Bounds on the spin states of a ligand-bridged ring of ions of spin 1, 1/2 and 1/2, with a hole

The cluster has seven orbitals and nine electrons, with model parameters in eV:
- ion A: orbitals d₁ and d₂ at ε = −2; U = 3, J = 0.5
- ligands L, M and P: orbital p at ε = 0; no interaction
- ions B and C: orbital d₁ at ε = 0; U = 3
Each atom has Σ εᵢnᵢ + U Σ nᵢ↑nᵢ↓, plus Kanamori's (U − 5J/2)nᵢnⱼ − 2J Sᵢ·Sⱼ + J(c†ᵢ↑c†ᵢ↓cⱼ↓cⱼ↑ + h.c.) for each pair of its orbitals. The hopping −t Σσ (c†ᵢσ cⱼσ + h.c.) has t = 1.2 for A(d₁)–L(p), B(d₁)–L(p), B(d₁)–M(p), C(d₁)–M(p), C(d₁)–P(p) and A(d₁)–P(p).

E(S) is this finite model's lowest energy with total spin S, measured from −2.5 eV, the rounded minimum without hopping. Which spin is lowest, and how much of the Hilbert space does a proof need?

Bounds are rounded outwards (lower ones down, upper ones up, after a tiny safety margin that can shift even round values). Differences and percentages come from the printed numbers.

Write n(s) for an atom with n electrons and spin s. The atomic multiplets used below are
- A: 1(1/2) at −2; 2(1) at −2.5; 2(0) at −1.5; 3(1/2) at 0.5
- L, M and P: 0 for any filling
- B and C: 0(0) at 0; 1(1/2) at 0; 2(0) at 3

Sort the states of spin S into classes by the multiplet on each atom, merging classes that differ by a symmetry of the bond pattern. If a state's parts have lengths xₖ, then ⟨H⟩ ≥ Σ fₖxₖ² − 2Σ τₖₗxₖxₗ, where fₖ is class k's atomic energy and τₖₗ, for l < k, is the norm of the hopping between two classes. So this comparison matrix's lowest eigenvalue bounds E(S) from below. H also conserves the parity of the electron count in each of {A(d₁), L(p), B(d₁), M(p), C(d₁), P(p)} and A(d₂), so each parity sector can have its own matrix, and E(S) is at least the least of their bounds. Numerically a lowest state lies in (even, odd) for S = 1/2, 3/2 and 5/2. There the matrix has 66 classes for S = 1/2, 47 classes for S = 3/2 and nine classes for S = 5/2, of which the table lists the main ones.

class | A L B M C P | f | τ to earlier rows, S = 1/2 | τ to earlier rows, S = 3/2 | τ to earlier rows, S = 5/2 | x² at the bound, S = 3/2 | true weight
1 | 2(1) 2(0) 1(1/2) 1(1/2) 1(1/2) 2(0) | 0 | – | – | – | 0.105 | 0.151
2 | 2(1) 2(0) 1(1/2) 2(0) 0(0) 2(0) | 0 | 2.08 to 1 | 2.08 to 1 | no such state | 0.145 | 0.204
3 | 2(1) 2(0) 1(1/2) 2(0) 1(1/2) 1(1/2) | 0 | 1.70 to 2 | 1.70 to 2 | – | 0.226 | 0.222
4 | 1(1/2) 2(0) 1(1/2) 2(0) 1(1/2) 2(0) | 0.5 | 2.08 to 3 | 2.08 to 3 | no such state | 0.067 | 0.057
5 | 2(0) 2(0) 1(1/2) 2(0) 0(0) 2(0) | 1 | – | no such state | no such state | – | –
6 | 2(0) 2(0) 1(1/2) 2(0) 1(1/2) 1(1/2) | 1 | 1.20 to 4, 1.70 to 5 | 1.20 to 4 | no such state | 0.019 | 0.012
7 | 2(1) 1(1/2) 2(0) 2(0) 1(1/2) 1(1/2) | 3 | 1.20 to 3 | 1.20 to 3 | 1.20 to 3 | 0.027 | 0.021
8 | 2(1) 2(0) 0(0) 2(0) 2(0) 1(1/2) | 3 | 1.20 to 2, 1.70 to 7 | 1.20 to 2, 1.70 to 7 | no such state | 0.020 | 0.020
9 | 2(1) 2(0) 1(1/2) 1(1/2) 2(0) 1(1/2) | 3 | 1.70 to 1, 1.20 to 3, 1.70 to 8 | 1.70 to 1, 1.20 to 3, 1.70 to 8 | 1.70 to 1, 1.20 to 3 | 0.061 | 0.051
10 | 2(1) 2(0) 2(0) 1(1/2) 1(1/2) 1(1/2) | 3 | 1.20 to 3 | 1.20 to 3 | 1.20 to 3 | 0.031 | 0.023
11 | 3(1/2) 1(1/2) 1(1/2) 2(0) 1(1/2) 1(1/2) | 3 | 1.70 to 3, 1.47 to 6 | 1.70 to 3, 1.47 to 6 | 1.70 to 3 | 0.035 | 0.024
12 | 3(1/2) 2(0) 0(0) 2(0) 1(1/2) 1(1/2) | 3 | 1.20 to 2, 1.20 to 5, 2.40 to 11 | 1.20 to 2, 1.70 to 11 | no such state | 0.019 | 0.020
13 | 3(1/2) 2(0) 1(1/2) 1(1/2) 1(1/2) 1(1/2) | 3 | 1.70 to 1, 1.70 to 12 | 1.70 to 1, 1.70 to 12 | 1.70 to 1 | 0.039 | 0.030
14 | 3(1/2) 1(1/2) 2(0) 1(1/2) 1(1/2) 1(1/2) | 6 | 1.20 to 9, 1.20 to 10, 1.70 to 11, 1.20 to 13 | 1.20 to 9, 1.20 to 10, 1.70 to 11, 1.20 to 13 | 1.20 to 9, 1.20 to 10, 1.70 to 11, 1.20 to 13 | 0.019 | 0.010
the rest | … | … | … | … | … | 0.187 | 0.155

With their entries unrounded, the whole matrices' lowest eigenvalues are at least −6.058, −5.545 and −2.127. Next, keep all states below a cut in f. Alone they give an upper bound. Keeping their coupling to the rest, whose own block is replaced by floors from its comparison matrix, gives a lower bound. For S = 3/2 the cuts keep 13, 22, 124 and 216 of 224 states. The last row is a verified diagonalization, and the others took 2.0 s in all.

method | E(1/2) | E(3/2) | E(5/2)
classes by charge alone | ≥ −6.418 | ≥ −5.865 | ≥ −2.139
classes by multiplet | ≥ −6.597 | ≥ −5.797 | ≥ −2.139
classes by multiplet and parity | ≥ −6.058 | ≥ −5.545 | ≥ −2.127
cut at 1 eV | [−6.058, −2.726] | [−5.545, −2.830] | [−2.127, 0.001]
cut at 3 eV | [−6.058, −2.743] | [−5.545, −2.860] | [−2.127, 0.001]
cut at 6 eV | [−5.067, −4.396] | [−5.032, −4.548] | [−1.752, −1.574]
cut at 10 eV | [−4.756, −4.755] | [−4.885, −4.884] | [−1.752, −1.751]
all states | [−4.7552, −4.7551] | [−4.8845, −4.8844] | [−1.7512, −1.7511]

For S = 3/2 the multiplet bound in the sector shown misses the last row's upper end by 0.6606 eV, or 14% of |E(3/2)|, which measures the gain from hopping. Making the true state's couplings between classes all negative changes nothing, so the slack comes from its parts not attaining the norms and floors. Finer classes needn't help: for S = 1/2, splitting the charge classes by multiplet lowers the bound. The ground state is a quartet, and the doublet is 129.2 to 129.4 meV higher. Given its upper bound, the rows down to the cut at 10 eV already exclude the other spins shown. Comparing the bounds by multiplet and parity with each other would wrongly favour S = 1/2.

With every hopping scaled, the bound by multiplet and parity and a numerical eigenvector give these brackets.

factor | E(1/2) | E(3/2) | E(5/2) | width/|E(3/2)|
0.25 | [−0.934, −0.841] | [−0.926, −0.864] | [−0.175, −0.145] | 7.2%
0.5 | [−2.330, −1.964] | [−2.241, −2.030] | [−0.650, −0.536] | 10%
1.5 | [−10.296, −8.079] | [−9.266, −8.084] | [−3.920, −3.243] | 15%
2 | [−14.699, −11.982] | [−13.152, −11.443] | [−5.839, −4.859] | 15%